Moment hierarchy for a compass-type model on the triangle-decorated NbO net, K = (−1, −1, −1)

Spins 1/2 with Pauli matrices σ = (X, Y, Z) sit on the infinite NbO net with an extra site joined to both ends of every bond. Its 3D cell has nine sites (A1 to A3, B1 to B6), and A2(1,1,0) is A2 shifted by (1,1,0) cells. Each cell's 18 bonds form three symmetry classes:
class 1, K₁ = −1: x-bonds A1–A2(1,1,0), A1–A3(1,0,0), A2–A3; y-bonds A1–A2, A1–A3(0,0,−1), A2–A3(0,−1,−1) (original bonds, making a connected net)
class 2, K₂ = −1: x-bonds A1–B3, A2–B5(0,−1,−1), A3–B1(0,0,1); y-bonds A1–B2, A2–B6(−1,−1,0), A3–B4 (making three-site paths)
class 3, K₃ = −1: z-bonds A1–B1, A1–B6, A2–B3, A2–B4, A3–B2(−1,0,0), A3–B5 (making three-site paths)
H = Σ K σᵞᵢσᵞⱼ counts each bond once. Here γ is the bond's own axis. Bound the ground-state energy per site, e.

Bounds and proved ranges are rounded outwards (lower ends down, upper ends up). Gaps and percentages come from the printed numbers.

Let k₁, k₂, k₃ be the means of ⟨σᵞσᵞ⟩ over each class. Then e = −(2/3)k₁ − (2/3)k₂ − (2/3)k₃. A symmetry that permutes the bonds' axes permutes X, Y and Z with them, by a rotation that includes time reversal if the permutation is odd. Squares give a first bound. Products are symmetrized, so that anticommuting strings cancel, and a string outside H is bounded by ±1.
Call A1 site 0 and A3(1,0,0), A2(1,1,0), A2, A3(0,0,−1), B3, B2, B1, B6 sites 1 to 8, with T₁ = X₀X₁+X₀X₂+Y₀Y₃+Y₀Y₄, T₂ = X₀X₅+Y₀Y₆ and T₃ = Z₀Z₇+Z₀Z₈. For V = −3.4 + 0.5 T₁ + T₂ + T₃,
  0 ≤ V² = 11.56 − 3.4 T₁ − 6.8 T₂ − 6.8 T₃ + 0.25 T₁² + T₁T₂ + T₁T₃ + T₂² + 2T₂T₃ + T₃².
On average T₁ = 4k₁, T₂ = 2k₂, T₃ = 2k₃, T₁² ≤ 8, T₁T₂ ≤ 4, T₁T₃ = 0, T₂² = 2, T₂T₃ = 0 and T₃² ≤ 4, so −13.6 k₁ − 13.6 k₂ − 13.6 k₃ ≥ −23.56.
Multiplying by 0.04902 gives e ≥ −1.15492 + R, with the remainder R = 0.000006 k₁ + 0.000006 k₂ + 0.000006 k₃ (rounded away from zero). Since k₁ ≥ −1, k₂ ≥ −1 and k₃ ≥ −1, R ≥ −0.00002. So e ≥ −1.1550.

Any state bounds e from above. These repeat a unit along the given cell vectors, perhaps with commuting or disjoint gates on top, so that interval arithmetic can evaluate them on the infinite lattice.
optimized unit | repeated by | e ≤
nine unentangled spins | (1,0,0) (0,1,0) (0,0,1) | −0.8047
nine spins with 18 commuting gates exp(−iθSᶻSᶻ), one a bond, in local axes | (1,0,0) (0,1,0) (0,0,1) | −0.8981
one 15-site and one 12-site cluster | (1,1,−1) (1,0,1) (0,1,1) | −0.8782
one 15-site and one 12-site cluster joined by six 4-site gates | (1,1,−1) (1,0,1) (0,1,1) | −0.9066

The matrix ⟨P†Q⟩ over any list of operators is positive semidefinite in every state. A ground state averaged over symmetries keeps its energy, so entries can be equated under translations and 6 point operations, and many vanish or coincide by spin symmetries and time reversal. Optimizing over the remaining entries, or moments, is a semidefinite program, whose dual certificate is verified in interval arithmetic. Lists are centred on A1 and B1, with 1 included, and reach is the sum of an operator's sites' distances from the centre, in bonds. For example, with A1, A3(1,0,0), A2, B3 as sites 0 to 3, the matrix's real part includes
P \ Q | X₀ | X₁ | X₃ | iZ₀Y₂
X₀ | 1 | k₁ | k₂ | k₁
X₁ | k₁ | 1 | ⟨X₁X₃⟩ | 0
X₃ | k₂ | ⟨X₁X₃⟩ | 1 | 0
iZ₀Y₂ | k₁ | 0 | 0 | 1

rung | operators added (how many at each centre) | moments | e ≥ | relative gap to −0.9066 | uncertified k₁, k₂, k₃ | seconds
1 | X, Y, Z to reach 1 (27+9); H's own bond strings to reach 1 (8+2) | 7 | −1.1548 | 27% | 0.58, 0.58, 0.58 | <0.1
2 | X, Y, Z to reach 3 (291+153); H's own bond strings to reach 3 (36+15) | 232 | −1.1548 | 27% | 0.58, 0.58, 0.58 | 0.1
3 | other Pauli strings on bonds to reach 3 (288+120) | 425 | −0.9931 | 9.5% | 0.44, 0.56, 0.49 | 0.2
4 | products of spins two steps apart to reach 2 (432+108) | 1009 | −0.9610 | 6.0% | 0.43, 0.55, 0.46 | 0.6
5 | three-spin products to reach 2 (756+27) | 1383 | −0.9569 | 5.5% | 0.43, 0.54, 0.46 | 1
6 | X, Y, Z to reach 4 (669+417); other Pauli strings on bonds to reach 7 (2464+1432); products of spins two steps apart to reach 3 (648+216); three-spin products to reach 3 (1404+351) | 4355 | −0.9457 | 4.3% | 0.42, 0.55, 0.45 | 28
Three-spin products live on connected triples.

Starting from rung 5's −0.9569, each group of operators is either dropped or extended by one shell, and the extensions' gains were used to choose rung 6:
operators | e ≥ if dropped | next reach (how many) | moments | e ≥ if extended
X, Y, Z | −0.9771 | 4 (669+417) | 1868 | −0.9502
H's own bond strings | −0.9576 | 4 (48+21) | 1578 | −0.9568
other Pauli strings on bonds | −0.9676 | 4 (384+168) | 1683 | −0.9559
products of spins two steps apart | −0.9786 | 3 (648+216) | 2023 | −0.9504
three-spin products | −0.9610 | 3 (1404+351) | 1574 | −0.9559
Dropping products of spins two steps apart costs most, 0.0217 or 43% of that rung's gap. Of the extensions that were run, that of X, Y, Z gains most, 0.0067 or 13% of that rung's gap. Adding other Pauli strings on bonds gained 0.1617 at first, but only 0.0107 of that is lost by dropping them now.

Rung 6 raises the −1.1550 worked out above to −0.9457, with a separate certificate that isn't printed. So −0.9457 ≤ e ≤ −0.9066, which is 0.1019 to 0.1410 below the unentangled state's −0.8047. Minimizing and maximizing a mean under rung 5 and e ≤ −0.9066 bounds it too.
symmetry-averaged mean | rung 6, uncertified | best trial state | proved range
k₁ | 0.425 | 0.447 | 0.217 to 0.555
k₂ | 0.547 | 0.611 | 0.303 to 0.678
k₃ | 0.447 | 0.302 | 0.160 to 0.776

At other values of K₂, rung 5 and a state with commuting gates, its repeating unit and angles chosen afresh for each row, give these bounds, beside the rung's uncertified means:
K₂ | e ≥ | e ≤ | relative gap | k₁ | k₂ | k₃
−1.75 | −1.2573 | −1.2263 | 2.5% | 0.48 | 0.64 | 0.29
−1.5 | −1.1525 | −1.1152 | 3.3% | 0.47 | 0.62 | 0.33
−1.25 | −1.0516 | −1.0056 | 4.6% | 0.46 | 0.59 | 0.38
−0.75 | −0.8725 | −0.7944 | 9.8% | 0.39 | 0.46 | 0.57
−0.5 | −0.8058 | −0.7643 | 5.4% | 0.34 | 0.33 | 0.71
0 | −0.7522 | −0.7400 | 1.6% | 0.26 | 0.00 | 0.86